Necessary and sufficient conditions for the Hulthén potential to bind

In the continuum in three dimensions, H = −∇² − g v(r) (ħ = 1, mass ½), with v(r) = 1/(e^r − 1). For angular momenta ℓ = 0, 1, 3, 4, 5, 7 and 10, bound the coupling at which the first bound state appears.

Bounds and their coefficients are rounded outwards (lower bounds down, sufficient couplings up). The table of lower bounds and the errors come from the printed numbers.

With t = ln r and λ = ℓ + ½, a sector binds exactly when some w(t), which stands for √r times the radial function, has ∫(w′² + λ²w²) dt < g∫q w² dt, where q = r²v. Hölder's inequality and the sharp Sobolev inequality on the line then require g^p I(p) ≥ C(2λ)^(2p−1), with I(p) = ∫q^p dt and C = p^p Γ(p)²/((p − 1)^(p−1) Γ(2p)) (Glaser–Martin–Grosse–Thirring). p = 1 is Bargmann's condition.

I(1) = ∫ r/(e^r − 1) dr = π²/6 ≈ 1.64493, so g ≥ 1.2158λ
I(5/4) = ∫ r^(3/2) (1/(e^r − 1))^(5/4) dr ≈ 1.29571, so g ≥ 2.0958λ^(6/5)
I(3/2) = ∫ r²(1/(e^r − 1))^(3/2) dr ≈ 1.04771, so g ≥ 2.4756λ^(4/3)
I(2) = ∫ r³/(e^r − 1)² dr ≈ 0.718402, so g ≥ 2.7246λ^(3/2)
I(3) = ∫ r⁵/(e^r − 1)³ dr ≈ 0.373566, so g ≥ 2.6811λ^(5/3)
I(4) = ∫ r⁷/(e^r − 1)⁴ dr ≈ 0.207730, so g ≥ 2.5416λ^(7/4)
I(6) = ∫ r¹¹/(e^r − 1)⁶ dr ≈ 0.0705205, so g ≥ 2.3212λ^(11/6)
p → ∞ is Hardy's bound. q peaks at r ≈ 1.59, where dq/dr = 2r/(e^r − 1) − r²e^r/(e^r − 1)² vanishes, and q ≤ 0.64762 gives g ≥ 1.5441λ².

The resulting lower bounds on g are:
ℓ | p = 1 | 5/4 | 3/2 | 2 | 3 | 4 | 6 | ∞
0 | 0.607 | 0.912 | 0.982 | 0.963 | 0.844 | 0.755 | 0.651 | 0.386
1 | 1.82 | 3.40 | 4.25 | 5.00 | 5.269 | 5.16 | 4.88 | 3.47
3 | 4.25 | 9.42 | 13.1 | 17.8 | 21.6 | 22.76 | 23.076 | 18.9
4 | 5.47 | 12.7 | 18.3 | 26.0 | 32.8 | 35.3 | 36.58 | 31.2
5 | 6.68 | 16.2 | 24.0 | 35.1 | 45.9 | 50.2 | 52.84 | 46.7
7 | 9.11 | 23.5 | 36.3 | 55.9 | 77.0 | 86.3 | 93.3 | 86.8
10 | 12.7 | 35.2 | 56.9 | 92.7 | 134 | 155 | 172.9 | 170

As v never rises, the s wave also needs √g ∫√v dr ≥ π/2 (Calogero–Cohn), and ∫√v dr ≈ 3.141593 gives g ≥ 0.24.

Any trial w gives a sufficient coupling, the left side's integral over the right's. Calogero's has a kink at r = R, and the Sobolev optimizers are smooth.
ℓ = 0: √min(r/R, R/r) with R = 1.3 gives 1/0.82691, or 1.21. √sech(ln(r/1.2)) gives (3π/8)/1.17113, or 1.0060.
ℓ = 1: min(r/R, R/r)^(3/2) with R = 1.5 gives 3/0.38892, or 7.72. sech²(3 ln(r/1.3)/4) gives (24/5)/0.902393, or 5.320.
ℓ = 3: min(r/R, R/r)^(7/2) with R = 1.6 gives 7/0.18073, or 38.8. sech⁵(7 ln(r/1.4)/10) gives (512/33)/0.668797, or 23.199.
ℓ = 4: min(r/R, R/r)^(9/2) with R = 1.5 gives 9/0.14171, or 63.6. sech⁵(9 ln(r/1.5)/10) gives (1536/77)/0.542753, or 36.754.
ℓ = 5: min(r/R, R/r)^(11/2) with R = 1.6 gives 11/0.11660, or 94.4. sech⁸(11 ln(r/1.5)/16) gives (32768/1105)/0.5551992, or 53.412.
ℓ = 7: min(r/R, R/r)^(15/2) with R = 1.6 gives 15/0.085893, or 174.7. sech⁸(15 ln(r/1.5)/16) gives (98304/2431)/0.421149, or 96.02.
ℓ = 10: min(r/R, R/r)^(21/2) with R = 1.7 gives 21/0.061342, or 343. sech⁸(21 ln(r/1.6)/16) gives (688128/12155)/0.306976, or 184.5.

A validated node count gives the true thresholds, and relative errors are measured from the middle of its interval. The table has them for the better upper bound and for the best finite p above. Its last columns share out the latter's loss, unless that is negligible, between the two inequalities, in the true state (uncertified).
ℓ | between | upper bound's error | p | its error | Hölder's share | Sobolev's
0 | 0.99999 and 1.00001 | 0.60% | 3/2 | 1.8% | 76% | 24%
1 | 5.3059 and 5.3060 | 0.26% | 3 | 0.70% | 75% | 25%
3 | 23.1467 and 23.1468 | 0.23% | 6 | 0.31% | 64% | 36%
4 | 36.6936 and 36.6937 | 0.16% | 6 | 0.31% | 65% | 35%
5 | 53.3274 and 53.3275 | 0.16% | 6 | 0.91% | 58% | 42%
7 | 95.857 and 95.858 | 0.17% | 6 | 2.7% | 54% | 46%
10 | 182.81 and 182.82 | 0.92% | 6 | 5.4% | 53% | 47%